Bounds on the spin states of a linear bridge between formally t₂g⁴ and t₂g⁵ ions

The cluster has eight orbitals and 13 electrons, with model parameters in eV:
- ions A and B: orbitals xz, yz and xy at ε = −5.5; U = 3, J = 0.5
- ligand L: orbitals x and y at ε = −6; U = 3, J = 0.6
Each atom has Σ εᵢnᵢ + U Σ nᵢ↑nᵢ↓, plus Kanamori's (U − 5J/2)nᵢnⱼ − 2J Sᵢ·Sⱼ + J(c†ᵢ↑c†ᵢ↓cⱼ↓cⱼ↑ + h.c.) for each pair of its orbitals. The hopping −t Σσ (c†ᵢσ cⱼσ + h.c.) has t = 0.9 for A(xz)–L(x), A(yz)–L(y), B(xz)–L(x) and B(yz)–L(y).

E(S) is this finite model's lowest energy with total spin S, measured from −30 eV, the rounded minimum without hopping. Which spin is lowest, and how much of the Hilbert space does a proof need?

Bounds are rounded outwards (lower ones down, upper ones up, after a tiny safety margin that can shift even round values). Unless stated otherwise, differences and percentages come from the printed numbers.

Write n(s) for an atom with n electrons and spin s. The atomic multiplets used below are
- A and B: 3(1/2) at −10.5 and −9.5; 4(1) at −10.5; 4(0) at −9.5 and −8; 5(1/2) at −7.5; 6(0) at −3
- L: 1(1/2) at −6; 2(1) at −10.8; 2(0) at −9.6 and −8.4; 3(1/2) at −12; 4(0) at −12

Sort the states of spin S into classes by the multiplet on each atom, merging classes that differ by a symmetry of the bond pattern. If a state's parts have lengths xₖ, then ⟨H⟩ ≥ Σ fₖxₖ² − 2Σ τₖₗxₖxₗ, where fₖ is class k's atomic energy and τₖₗ, for l < k, is the norm of the hopping between two classes. So this comparison matrix's lowest eigenvalue bounds E(S) from below. H also conserves the parity of the electron count in each of {A(xz), L(x), B(xz)}, {A(yz), L(y), B(yz)}, A(xy) and B(xy), so each parity sector can have its own matrix, and E(S) is at least the least of their bounds. Numerically a lowest state lies in (even, odd, even, even) for S = 1/2 and (odd, even, even, even) for S = 3/2. There the matrix has 13 classes for S = 1/2 and four classes for S = 3/2.

class | A L B | f | τ to earlier rows, S = 1/2 | τ to earlier rows, S = 3/2 | x² at the bound, S = 1/2 | true weight
1 | 5(1/2) 4(0) 4(1) | 0 | – | – | 0.482 | 0.714
2 | 5(1/2) 4(0) 4(0) | 1 | – | no such state | 0.157 | 0.060
3 | 5(1/2) 4(0) 4(0) | 2.5 | – | no such state | 0.029 | 0.004
4 | 5(1/2) 3(1/2) 5(1/2) | 3 | 1.42 to 1, 1.56 to 2, 1.16 to 3 | 1.56 to 1 | 0.268 | 0.176
5 | 6(0) 3(1/2) 4(1) | 4.5 | 0.900 to 1 | 0.900 to 1 | 0.024 | 0.030
6 | 6(0) 4(0) 3(1/2) | 4.5 | 0.779 to 5 | no such state | 0.001 | 0.001
7 | 6(0) 3(1/2) 4(0) | 5.5 | 0.900 to 2, 1.01 to 6 | no such state | 0.010 | 0.004
8 | 6(0) 4(0) 3(1/2) | 5.5 | 0.779 to 5, 0.687 to 7 | no such state | 0.001 | 0.0008
9 | 6(0) 3(1/2) 4(0) | 7 | 0.900 to 3, 0.735 to 8 | no such state | 0.002 | 0.0003
10 | 6(0) 2(1) 5(1/2) | 8.7 | 1.42 to 4, 0.450 to 5, 1.19 to 7, 0.636 to 9 | 1.56 to 4, 0.900 to 5 | 0.010 | 0.006
11 | 6(0) 2(0) 5(1/2) | 9.9 | 1.56 to 4, 1.10 to 5, 0.900 to 7, 0.520 to 9 | no such state | 0.010 | 0.003
12 | 6(0) 2(0) 5(1/2) | 11.1 | 1.42 to 4, 0.779 to 5, 0.687 to 7, 0.367 to 9 | no such state | 0.006 | 0.001
13 | 6(0) 1(1/2) 6(0) | 18 | 1.56 to 10, 1.27 to 11, 0.900 to 12 | no such state | 0.0003 | 0.0001

With their entries unrounded, the matrices' lowest eigenvalues are at least −1.263 and −0.852. Next, keep all states below a cut in f. Alone they give an upper bound. Keeping their coupling to the rest, whose own block is replaced by floors from its comparison matrix, gives a lower bound. For S = 1/2 the cuts keep 18, 54, 138, 160 and 166 of 168 states. The last row is a verified diagonalization, and the others took 0.3 s in all.

method | E(1/2) | E(3/2)
classes by charge alone | ≥ −1.098 | ≥ −0.876
classes by multiplet | ≥ −1.288 | ≥ −0.876
classes by multiplet and parity | ≥ −1.263 | ≥ −0.858
cut at 1 eV | [−1.263, 0.001] | [−0.858, 0.001]
cut at 3 eV | [−1.102, 0.001] | [−0.858, 0.001]
cut at 6 eV | [−0.908, −0.777] | [−0.852, −0.793]
cut at 10 eV | [−0.874, −0.857] | [−0.852, −0.851]
cut at 16 eV | [−0.874, −0.870] | [−0.852, −0.851]
all states | [−0.8735, −0.8734] | [−0.8520, −0.8519]

For S = 1/2 the multiplet bound in the sector shown misses the last row's upper end by 0.3896 eV, or 45% of |E(1/2)|, which measures the gain from hopping. Making the true state's couplings between classes all negative accounts for 0.3% of the unrounded slack; that part is interference around loops of classes. Finer classes needn't help: for S = 1/2, splitting the charge classes by multiplet lowers the bound. The ground state is a doublet, and the quartet is 21.4 to 21.6 meV higher. Given its upper bound, the rows down to classes by multiplet and parity already exclude the other spin shown.

With every hopping scaled, the bound by multiplet and parity and a numerical eigenvector give these brackets.

factor | E(1/2) | E(3/2) | width/|E(1/2)|
0.25 | [−0.0561, −0.0535] | [−0.06116, −0.06113] | 4.9%
0.5 | [−0.256, −0.215] | [−0.23691, −0.23655] | 19%
1.5 | [−2.846, −1.917] | [−1.719, −1.696] | 48%
2 | [−4.701, −3.219] | [−2.725, −2.673] | 46%